Freezing one spin at a time: a lower bound for a C₁₄H₁₄ dianion with one hexagon in the Hubbard model

The neutral parent is C₁₄H₁₄, with the SMILES [CH2]C(=C)C(=C)c1ccc(C=C)c([CH2])c1. Its 14 carbons, numbered in that order, have one π orbital each, and the 14 bonds are 1–2–3, 4–5, 6–7–8–9–10–11, 12–13, 2–4, 4–6, 6–14, 9–12 and 12–14. The Hamiltonian is H = −t Σ hᵢⱼ + U Σ nᵢ↑nᵢ↓, where hᵢⱼ = Σσ (c†ᵢσ cⱼσ + h.c.) hops along a bond. Here t = 1 and U = 2, so energies are in units of t.

We bound E₀, the lowest energy of this finite lattice model with 16 π electrons, from below using only 14×14 matrices.

Bounds are rounded outwards (lower ones down, upper ones up), unless marked “about”. Gaps and percentages come from the printed numbers.

The Hückel levels are ±2.333, ±1.976, ±1.414, ±1.245, ±0.893, ±0.552 and 0 (twice), so 16 free electrons close a shell below a gap of 0.552. Minimizing the one-body part and the interaction separately gives about −12.83. From above, the best determinant found, which breaks spin symmetry with |n↑ − n↓| up to 0.47, gives −7.535 and a matrix-product state of bond dimension 200 gives E₀ ≤ −8.474, a correlation energy of 0.939.

Every multiplet has a state with eight electrons of each spin. Write H = H↑ + H↓, where H↑ has the up spins' one-body terms and half of the interaction. The down electrons don't move in H↑ (a Falicov–Kimball model), so its minimum is found by freezing them on eight atoms, raising those by 1, and filling the lowest eight levels. H↓ has the same minimum. There are 3,003 patterns, in 2,211 symmetry classes, and all were bounded in interval arithmetic in 0.2 s. These are the lowest eight and the highest two. A bond is cut if just one of its ends holds a frozen electron.

frozen on | equivalent patterns | bonds cut | moving electrons there | energy ≥
{2, 4, 5, 6, 8, 9, 10, 12} | 1 | 8 | 3.22 | −4.8009
{2, 4, 5, 6, 7, 8, 10, 12} | 1 | 9 | 3.23 | −4.7977
{2, 4, 5, 6, 8, 10, 12, 14} | 1 | 9 | 3.26 | −4.7778
{2, 5, 6, 7, 8, 9, 10, 12} | 1 | 9 | 3.23 | −4.7731
{2, 4, 5, 6, 8, 10, 11, 12} | 1 | 10 | 3.29 | −4.7602
{2, 5, 6, 8, 9, 10, 12, 14} | 1 | 9 | 3.25 | −4.7538
{2, 5, 6, 7, 8, 10, 12, 14} | 1 | 10 | 3.28 | −4.7475
{2, 5, 6, 8, 9, 10, 11, 12} | 1 | 10 | 3.29 | −4.7436
{1, 2, 3, 4, 5, 10, 11, 13} | 1 | 3 | not unique | −3.8201
{1, 3, 7, 8, 9, 11, 13, 14} | 1 | 9 | not unique | −3.8171

With {2, 4, 5, 6, 8, 9, 10, 12} frozen, the filled levels are −1.676, −1.248, −0.897, −0.815, −0.383, 0 (twice) and 0.218, and the next is 1.300. Before rounding, the filled levels add up to the table's first energy, so E₀ ≥ 2×(−4.8009) = −9.6018. That closes 74% of the distance from −12.83 to the upper bound and leaves 120% of the correlation energy.

Nothing yet makes the frozen and the moving electrons share one density, as the two spins do at Sᶻ = 0 in any multiplet. Adding Σ wᵢ(nᵢ↑ − nᵢ↓) to H↑ and subtracting it from H↓ leaves H unchanged, and keeps the halves mirror images. A moving electron now pays wᵢ and a frozen one −wᵢ. The table gives mean densities per spin and atom for the pattern above, each rounded on its own, and tuned values of w, with w₁ = 0.

equivalent atoms | frozen | moving | trial state | w
1, 3 | 0 | 0.85 | 0.69 | 0
2 | 1 | 0.36 | 0.58 | −0.19
4 | 1 | 0.52 | 0.51 | −0.18
5 | 1 | 0.36 | 0.53 | −0.11
6 | 1 | 0.36 | 0.53 | −0.18
7 | 0 | 0.72 | 0.57 | −0.13
8 | 1 | 0.36 | 0.53 | −0.16
9 | 1 | 0.55 | 0.57 | −0.14
10 | 1 | 0.34 | 0.53 | −0.17
11 | 0 | 0.78 | 0.55 | −0.1
12 | 1 | 0.37 | 0.54 | −0.19
13 | 0 | 0.85 | 0.64 | −0.01
14 | 0 | 0.74 | 0.55 | −0.13

lowest patterns now | bonds cut | filled levels' sum ≥ | Σw over the pattern | energy ≥
{1, 2, 5, 6, 8, 9, 11, 13} | 11 | −5.2707 | −0.89 | −4.3807
{1, 4, 7, 8, 9, 11, 12, 14} | 9 | −5.4088 | −1.03 | −4.3788
{1, 4, 5, 7, 9, 11, 12, 14} | 10 | −5.3561 | −0.98 | −4.3761
{1, 2, 5, 6, 8, 9, 11, 12} | 11 | −5.4455 | −1.07 | −4.3755
{1, 5, 6, 7, 8, 9, 11, 12} | 8 | −5.3854 | −1.01 | −4.3754
{1, 2, 4, 7, 9, 11, 12, 14} | 10 | −5.4339 | −1.06 | −4.3739

So E₀ ≥ 2×(−4.3807) = −8.7614, and the gap shrinks by 75%, to 31% of the correlation energy. For other U and electron numbers N the same steps give:

U | N | a lowest pattern at w = 0 | bonds cut | E₀ ≥ | with tuned w | E₀ ≤ (determinant)
−4 | 16 | {1, 3, 4, 7, 9, 11, 13, 14} | 14 | −41.130 | −40.630 | −38.446
0.5 | 16 | {2, 4, 5, 6, 7, 8, 10, 12} | 9 | −14.857 | −14.578 | −14.481
4 | 16 | {2, 4, 5, 6, 8, 9, 10, 12} | 8 | −3.720 | −2.641 | −0.081
8 | 16 | {2, 4, 5, 6, 8, 9, 10, 12} | 8 | 6.146 | 7.278 | 10.494
16 | 16 | {2, 4, 5, 6, 8, 9, 10, 12} | 8 | 23.483 | 24.347 | 27.506
2 | 14 | {1, 3, 5, 6, 8, 10, 12} | 13 | −11.982 | −11.982 | −10.499
2 | 18 | {2, 4, 6, 7, 8, 9, 10, 12, 14} | 5 | −6.051 | −5.028 | −4.005